The best order of 7 unequal ions in a linear harmonic trap

7 classical particles move on the x axis: 3 of kind A (charge q = 1, trap energy 0.5x²), 3 of kind B (charge q = 2, trap energy 1.5x²) and 1 of kind C (charge q = 4, trap energy x²). A pair at distance r adds qq′/r. Find the order in the ground state, and enclose its energy E₀.

Bounds, including the cost of other orders, are rounded outwards (lower ones down, upper ones up), and the closest rival's energy down and its slack up. Percentages come from the printed bounds.

Clusters first. Write each trap energy as kx²/2. The k total 14, so Lagrange's identity bounds the trap energy below by Σ_pairs kk′r²/28, and each pair can be minimized alone.
pair | number | energy | best r | minimum
AA | 3 | (1/28)r² + 1/r | 2.41 | 0.6224
AB | 9 | (3/28)r² + 2/r | 2.105 | 1.4249
AC | 3 | (1/14)r² + 4/r | 3.037 | 1.9759
BB | 3 | (9/28)r² + 4/r | 1.839 | 3.2621
BC | 3 | (3/14)r² + 8/r | 2.653 | 4.5237
So E₀ ≥ 43.97. The sum of a triple's three such pair energies has the minimum (certified as below) AAA 2.083 (×1), ABA 3.655 (×9), AAC 4.935 (×3), ABB 6.568 (×9), ABC 8.230 (×9), BBB 10.919 (×1), BBC 13.142 (×3). Each pair lies in 5 triples, and dividing the total by 5 gives E₀ ≥ 46.66. The 35 clusters of 4, divided by 10, give 49.01. The 21 clusters of 5, divided by 10, give 51.09.

In a fixed order each pair energy is convex in x′ − x, so it lies above its tangent at trial positions, a constant force qq′/r². The particles then decouple. With G the net force on one from the others, minimizing kx²/2 − Gx gives E ≥ E_trial − Σ (kx − G)²/(2k) for that whole order. Take AABBBAC at −2.87, −2.06, −1.17, −0.24, 0.66, 1.51, 2.83. For each later particle, a row gives the distance, the pair energy and the force on that particle.
A₁ | 0.81, 1.2346, 1.524 | 1.7, 1.1765, 0.692 | 2.63, 0.7605, 0.289 | 3.53, 0.5666, 0.161 | 4.38, 0.2283, 0.052 | 5.7, 0.7018, 0.123
A₂ | 0.89, 2.2472, 2.525 | 1.82, 1.0989, 0.604 | 2.72, 0.7353, 0.27 | 3.57, 0.2801, 0.078 | 4.89, 0.818, 0.167
B₃ | 0.93, 4.3011, 4.625 | 1.83, 2.1858, 1.194 | 2.68, 0.7463, 0.278 | 4, 2, 0.5
B₄ | 0.9, 4.4444, 4.938 | 1.75, 1.1429, 0.653 | 3.07, 2.6059, 0.849
B₅ | 0.85, 2.3529, 2.768 | 2.17, 3.6866, 1.699
A₆ | 1.32, 3.0303, 2.296
particle | G | kx | slack
A₁ | −2.841 | −2.87 | 0.00042
A₂ | −2.12 | −2.06 | 0.0018
B₃ | −3.38 | −3.51 | 0.0028
B₄ | −0.922 | −0.72 | 0.0068
B₅ | 2.096 | 1.98 | 0.0022
A₆ | 1.533 | 1.51 | 0.00026
C₇ | 5.634 | 5.66 | 0.00017
The rows' pair energies sum to 4.6683 + 5.1795 + 9.2332 + 8.1932 + 6.0395 + 3.0303, and the trap adds 18.1824. The minimum for AABBBAC is therefore in [54.511, 54.527].

trial for AABBBAC | lower | upper | gap/E₀
equal spacing 0.9 from −2.9, matched to the equilibrium | 45.4 | 55.4 | 18%
equilibrium rounded to 0.1 | 54.11 | 54.59 | 0.88%
equilibrium rounded to 0.01 | 54.511 | 54.527 | 0.029%
equilibrium rounded to 0.001 | 54.52492 | 54.52505 | 0.00024%
Measured from the final upper bound, the cluster bounds leave 19%, 14%, 10% and 6.3%.

The closest rival, AAABBBC, taken at −3, −2.23, −1.56, −0.76, 0.14, 1.08, 2.71, has the unbalanced forces −0.013, 0.061, −0.053, −0.055, 0.031, 0.047, −0.027, so it can't go below its energy less its slack, 54.5881 − 0.0046 = 54.5835. Certifying all 70 orders (up to reflection) at their equilibria, in interval arithmetic, took 0.1 s. The table has the lowest 14 and the highest two.
rank | order | spacings | E, at least
1 | AABBBAC | 0.80, 0.90, 0.92, 0.91, 0.85, 1.32 | 54.52503
2 | AAABBBC | 0.77, 0.66, 0.80, 0.90, 0.94, 1.63 | 54.5877
3 | AABABBC | 0.79, 0.88, 0.72, 0.72, 0.93, 1.62 | 55.219
4 | AABBABC | 0.80, 0.89, 0.91, 0.72, 0.73, 1.60 | 55.228
5 | ABBBAAC | 1.08, 0.95, 0.89, 0.76, 0.64, 1.27 | 55.437
6 | ABABBAC | 1.06, 0.74, 0.73, 0.90, 0.85, 1.31 | 55.518
7 | ABBABAC | 1.08, 0.94, 0.71, 0.71, 0.84, 1.30 | 55.77
8 | ABABABC | 1.06, 0.73, 0.72, 0.71, 0.73, 1.59 | 56.24
9 | AABBBCA | 0.80, 0.90, 0.92, 0.92, 1.40, 1.23 | 56.26
10 | ABAABBC | 1.05, 0.72, 0.55, 0.70, 0.92, 1.61 | 56.28
11 | ABBAABC | 1.07, 0.93, 0.69, 0.54, 0.71, 1.58 | 56.55
12 | BABBAAC | 0.77, 0.76, 0.88, 0.75, 0.63, 1.27 | 56.92
13 | BAABBAC | 0.75, 0.57, 0.72, 0.89, 0.84, 1.31 | 57.08
14 | ABBBACA | 1.08, 0.95, 0.90, 0.78, 1.13, 1.21 | 57.12
69 | BAACABB | 0.72, 0.55, 0.90, 0.91, 0.69, 0.96 | 65.79
70 | BAAACBB | 0.71, 0.54, 0.53, 0.90, 1.09, 0.97 | 65.91
The first equilibrium's energy is at most 54.52504. So 54.52503 ≤ E₀ ≤ 54.52504, and the ground state is AABBBAC. Any inequivalent order costs at least 0.062 more, about 0.11% of E₀.